BH₃⁷⁺ as a flat trigonal pyramid: a lower bound from the local energy, built term by term

An electron moves around these fixed nuclei, with positions (x, y, z) in bohr:
  1: charge 5 at (0, 0, 0.006)
  2: charge 1 at (0.552, 0, −0.234)
  3: charge 1 at (−0.276, 0.478, −0.234)
  4: charge 1 at (−0.276, −0.478, −0.234)
E is the ground-state energy. In atomic units, without the constant repulsion between the nuclei, H = −∇²/2 + V, where V is the sum over the nuclei of −(charge)/(distance from the nucleus). Write Δ for ∇².
A variational calculation with many Gaussians gives E ≈ −17.478 (computed). The task is to prove a lower bound without a basis set.

Terms that are alike share a coefficient, and are written as sums:
  Σ is over all the nuclei
  Σ_A is over nucleus 1
  Σ_B is over nuclei 2, 3 and 4
  Σ_K is over the pairs (1, 2), (1, 3) and (1, 4), 0.60 apart
Inside a sum, a is the electron's distance from the first nucleus and b from the second. So |∇a| = 1 and Δa = 2/a, and c = ∇a·∇b is the cosine of the angle between the directions to the two nuclei. Also r² = x² + y² + z².

The local energy of φ = exp(−S) is
  W = Hφ/φ = V + ΔS/2 − |∇S|²/2.
For any state ψ, integration by parts gives ⟨ψ|H − W|ψ⟩ = ∫|∇ψ − ψ∇φ/φ|²/2 ≥ 0, so E ≥ inf W (Barta's inequality). Here S must be finite inside the region. It may have cusps, but no kink across a surface, which would add a delta function to W. W is concave in the coefficients of S, so optimizing them is a convex problem with one constraint for each configuration, and only a few constraints are active. Adding a multiple of f to S changes W at the rate Δf/2 − ∇S·∇f. It can raise the best bound by at most its coefficient times the sum of these rates, weighted by the active constraints' Lagrange multipliers. Limits are for ε → 0⁺. Where W diverges, the constraint is that its leading coefficient is not negative, and the rates are those of that coefficient. The rates use the printed coefficients. Multipliers and optimized values are only computed. The multipliers add up to 1, apart from those where W diverges, and negligible ones are left out. “Proved” means that W ≥ the bound was verified for all configurations by interval arithmetic on boxes, with 1/r as a coordinate far away, and with each pole bounded through its coefficient. Proved bounds are rounded down, and the gaps and their percentages come from the bounds and E as printed.

Start with S = α Σ_A(a) + β Σ_B(a), a product of orbitals on all the nuclei. W's poles at the nuclei must not be negative, so α ≥ 5 and β ≥ 1. But far away all the ∇a are parallel, so |∇S|² tends to at least 64, and the best bound is only −32. S needs each cusp only near its own nucleus.

Each new term comes from a scan of simple ones, with additive constants sized from the variational calculation. Every candidate in turn is added, with all the coefficients roughly optimized, and one is picked by how close its bound comes to the computed E, with a penalty for a long formula. The other candidates shown are sampled afterwards, favouring those that gain, but leaving out any that beat it or nearly tie. Pairs of the candidates shown are tried too, though some may be skipped. A pair is kept only if it looks clearly better than those tried that include the term picked and have no tiny coefficient. The search also tries dropping a term that it added earlier. These tries are reported only when they are adopted.

Round 1. About 150 candidates are tried for a term γf, including these:
  f = Σ_K((a − b)²/(a + b)²), Δf = Σ_K(4(a − b)/(a(a + b)²) − 4(a − b)/(b(a + b)²) + 4(1 − c)/(a + b)² − 4(a − b)²/(a(a + b)³) − 4(a − b)²/(b(a + b)³) + 12(1 + c)(a − b)²/(a + b)⁴).
  f = ln(0.2 + r²), Δf = 6/(0.2 + r²) − 4r²/(0.2 + r²)².
  f = ln(Σ(1/(1 + a)⁴)), for which, with m for the sum, ∇m = Σ((−4/(1 + a)⁵)∇a), Δm = Σ(20/(1 + a)⁶ − 8/(a(1 + a)⁵)) and Δf = Δm/m − |∇m|²/m².
  f = 1/(0.02 + r²), Δf = 8r²/(0.02 + r²)³ − 6/(0.02 + r²)².
  f = Σ_B(√(0.2 + a²)), Δf = Σ_B(3/√(0.2 + a²) − a²/((0.2 + a²)√(0.2 + a²))).
  f = ln(30 Σ_A(exp(−2.5a)) + Σ_B(exp(−2.5a))).
With all the coefficients optimized again:
  f | best γ | bound
  Σ_K((a − b)²/(a + b)²) | −0.16 | −20.88
  ln(0.2 + r²) | no gain (meaning under about 1% of what is left to gain)
  ln(Σ(1/(1 + a)⁴)) | −0.36 | −18.38
  1/(0.02 + r²) | no gain
  Σ_B(√(0.2 + a²)) | −2.1 | −19.77
  ln(30 Σ_A(exp(−2.5a)) + Σ_B(exp(−2.5a))) | −2.9 | −17.71
Keep ln(30 Σ_A(exp(−2.5a)) + Σ_B(exp(−2.5a))), so that S = α Σ_A(a) + β Σ_B(a) + γ ln(30 Σ_A(exp(−2.5a)) + Σ_B(exp(−2.5a))).
With γ = −2.92, β = 0.07 and α = −2.1, E ≥ −17.73 is proved, which leaves a gap of 0.25 to the computed E.
At the optimum, the active constraints are:
  (1) (0, 0, −0.31), 0.32 from nucleus 1: multiplier 0.54
  (2) (0, 0, 0.141), 0.14 from nucleus 1: multiplier 0.46
  (3) (ε − 0.276, 0.478, −0.234), on nucleus 3: εW → β − 0.319γ − 1 (to three digits), multiplier 0.26

Round 2. About 140 candidates are tried for a term δf, including these:
  f = (x³ − 3xy²)/(0.2 + r²)², Δf = −36x³/(0.2 + r²)³ + 108xy²/(0.2 + r²)³ + 24r²x³/(0.2 + r²)⁴ − 72r²xy²/(0.2 + r²)⁴.
  f = ln(30 Σ_A(exp(−10a)) + Σ_B(exp(−10a))).
  f = z/(0.2 + r²)², Δf = 24r²z/(0.2 + r²)⁴ − 20z/(0.2 + r²)³.
  f = Σ_K(ln(a + b)), Δf = Σ_K(2/(a(a + b)) + 2/(b(a + b)) − 2(1 + c)/(a + b)²).
  f = z/(0.05 + r²), Δf = 8r²z/(0.05 + r²)³ − 10z/(0.05 + r²)².
With all the coefficients optimized again:
  f | rates at (1), (2), (3) | weighted sum | best δ | bound
  (x³ − 3xy²)/(0.2 + r²)² | 0, 0, 0 | 0 | no gain
  ln(30 Σ_A(exp(−10a)) + Σ_B(exp(−10a))) | 18, −22, −9.3 | −2.8 | −0.0087 | −17.695
  z/(0.2 + r²)² | 56, −190, 0 | −57 | −0.0019 | −17.622
  Σ_K(ln(a + b)) | −6.6, −4.6, 1.7 | −5.2 | −0.030 | −17.570
  z/(0.05 + r²) | 24, −140, 0 | −51 | −0.0021 | −17.624
Keep Σ_K(ln(a + b)), so that S = α Σ_A(a) + β Σ_B(a) + γ ln(30 Σ_A(exp(−2.5a)) + Σ_B(exp(−2.5a))) + δ Σ_K(ln(a + b)).
With δ = −0.03, γ = −3, β = 0.114 and α = −2.187, E ≥ −17.572 is proved, which leaves a gap of 0.094.
At the optimum, the active constraints are:
  (1) (0, 0, −0.4), 0.41 from nucleus 1: multiplier 0.87
  (2) (0, 0, 0.2), 0.19 from nucleus 1: multiplier 0.13
  (3) (ε, 0, 0.006), on nucleus 1: εW → α − 2.45γ + 4.98δ − 5 (to three digits), multiplier 2.2

Round 3. About 130 candidates are tried for a term ηf, including these:
  f = ln(Σ(1/(0.5 + a)²)), for which, with m for the sum, ∇m = Σ((−2/(0.5 + a)³)∇a), Δm = Σ(6/(0.5 + a)⁴ − 4/(a(0.5 + a)³)) and Δf = Δm/m − |∇m|²/m².
  f = Σ_A(ln(0.1 + a)), Δf = Σ_A(2/(a(0.1 + a)) − 1/(0.1 + a)²).
  f = ln(0.05 + r²), Δf = 6/(0.05 + r²) − 4r²/(0.05 + r²)².
  f = z²/(0.2 + r²)², Δf = 2/(0.2 + r²)² − 28z²/(0.2 + r²)³ + 24r²z²/(0.2 + r²)⁴.
  f = √(0.02 + r²), Δf = 3/√(0.02 + r²) − r²/((0.02 + r²)√(0.02 + r²)).
  f = ln(Σ(exp(−5a))), for which, with m for the sum, ∇m = Σ((−5 exp(−5a))∇a), Δm = Σ((25 − 10/a) exp(−5a)) and Δf = Δm/m − |∇m|²/m².
  f = Σ_B(ln(0.05 + a²)), Δf = Σ_B(6/(0.05 + a²) − 4a²/(0.05 + a²)²).
With all the coefficients optimized again:
  f | rates at (1), (2), (3) | weighted sum | best η | bound
  ln(Σ(1/(0.5 + a)²)) | 3.7, 4.0, −2.5 | −1.8 | −0.030 | −17.527
  Σ_A(ln(0.1 + a)) | −6.9, −6.2, 10 | 15 | 0.0050 | −17.534
  ln(0.05 + r²) | −12, −0.026, 0 | −10 | −0.0067 | −17.519
  z²/(0.2 + r²)² | −25, −42, 0 | −27 | −0.00061 | −17.555
  √(0.02 + r²) | −2.2, 0.45, 0 | −1.9 | −0.045 | −17.526
  ln(Σ(exp(−5a))) | 12.6, 4.04, −4.36 | 1.9 | 0.011 | −17.553
  Σ_B(ln(0.05 + a²)) | −3.0, −19, 0 | −5.1 | −0.0038 | −17.552
Keep ln(0.05 + r²), so that S = α Σ_A(a) + β Σ_B(a) + γ ln(30 Σ_A(exp(−2.5a)) + Σ_B(exp(−2.5a))) + δ Σ_K(ln(a + b)) + η ln(0.05 + r²).
With η = −0.007, δ = −0.044, γ = −3.1, β = 0.127 and α = −2.36, E ≥ −17.521 is proved, which leaves a gap of 0.043.
At the optimum, the active constraints are:
  (1) (−0.12, 0.21, −0.07), 0.25 from nucleus 1: multiplier 0.46
  (2) (0, 0, −0.53), 0.54 from nucleus 1: multiplier 0.21
  (3) (0, 0.001, 0.084), 0.078 from nucleus 1: multiplier 0.2
  (4) (−0.47, 0, 0.16), 0.49 from nucleus 1: multiplier 0.13

Round 4. About 130 candidates are tried for a term ζf, including these:
  f = ln(5 Σ_A(exp(−5a)) + Σ_B(exp(−5a))).
  f = Σ_K(b/(1 + a)), Δf = Σ_K(2/(b(1 + a)) − 2b/(a(1 + a)²) − 2c/(1 + a)² + 2b/(1 + a)³).
  f = z²/√(0.2 + r²), Δf = −7z²/((0.2 + r²)√(0.2 + r²)) + 3r²z²/((0.2 + r²)²√(0.2 + r²)) + 2/√(0.2 + r²).
  f = Σ_K(a/(0.1 + b)), Δf = Σ_K(2/(a(0.1 + b)) − 2a/(b(0.1 + b)²) − 2c/(0.1 + b)² + 2a/(0.1 + b)³).
  f = z/(0.2 + r²)².
  f = z²/√(0.02 + r²), Δf = −7z²/((0.02 + r²)√(0.02 + r²)) + 3r²z²/((0.02 + r²)²√(0.02 + r²)) + 2/√(0.02 + r²).
The rates are left out, because not all their weighted sums are reliable.
With all the coefficients optimized again:
  f | best ζ | bound
  ln(5 Σ_A(exp(−5a)) + Σ_B(exp(−5a))) | 0.028 | −17.502
  Σ_K(b/(1 + a)) | −0.029 | −17.513
  z²/√(0.2 + r²) | no gain
  Σ_K(a/(0.1 + b)) | no gain
  z/(0.2 + r²)² | −0.00065 | −17.505
  z²/√(0.02 + r²) | no gain
Keep ln(5 Σ_A(exp(−5a)) + Σ_B(exp(−5a))), so that S = α Σ_A(a) + β Σ_B(a) + γ ln(30 Σ_A(exp(−2.5a)) + Σ_B(exp(−2.5a))) + δ Σ_K(ln(a + b)) + η ln(0.05 + r²) + ζ ln(5 Σ_A(exp(−5a)) + Σ_B(exp(−5a))).
With ζ = 0.028, η = −0.005, δ = −0.0427, γ = −3.4, β = 0.1196 and α = −2.966, E ≥ −17.504 is proved, which leaves a gap of 0.026.

In all, S = −2.966 Σ_A(a) + 0.1196 Σ_B(a) − 3.4 ln(30 Σ_A(exp(−2.5a)) + Σ_B(exp(−2.5a))) − 0.0427 Σ_K(ln(a + b)) − 0.005 ln(0.05 + r²) + 0.028 ln(5 Σ_A(exp(−5a)) + Σ_B(exp(−5a)))
gives E ≥ −17.504. The gap is 0.15% of the binding energy, −E.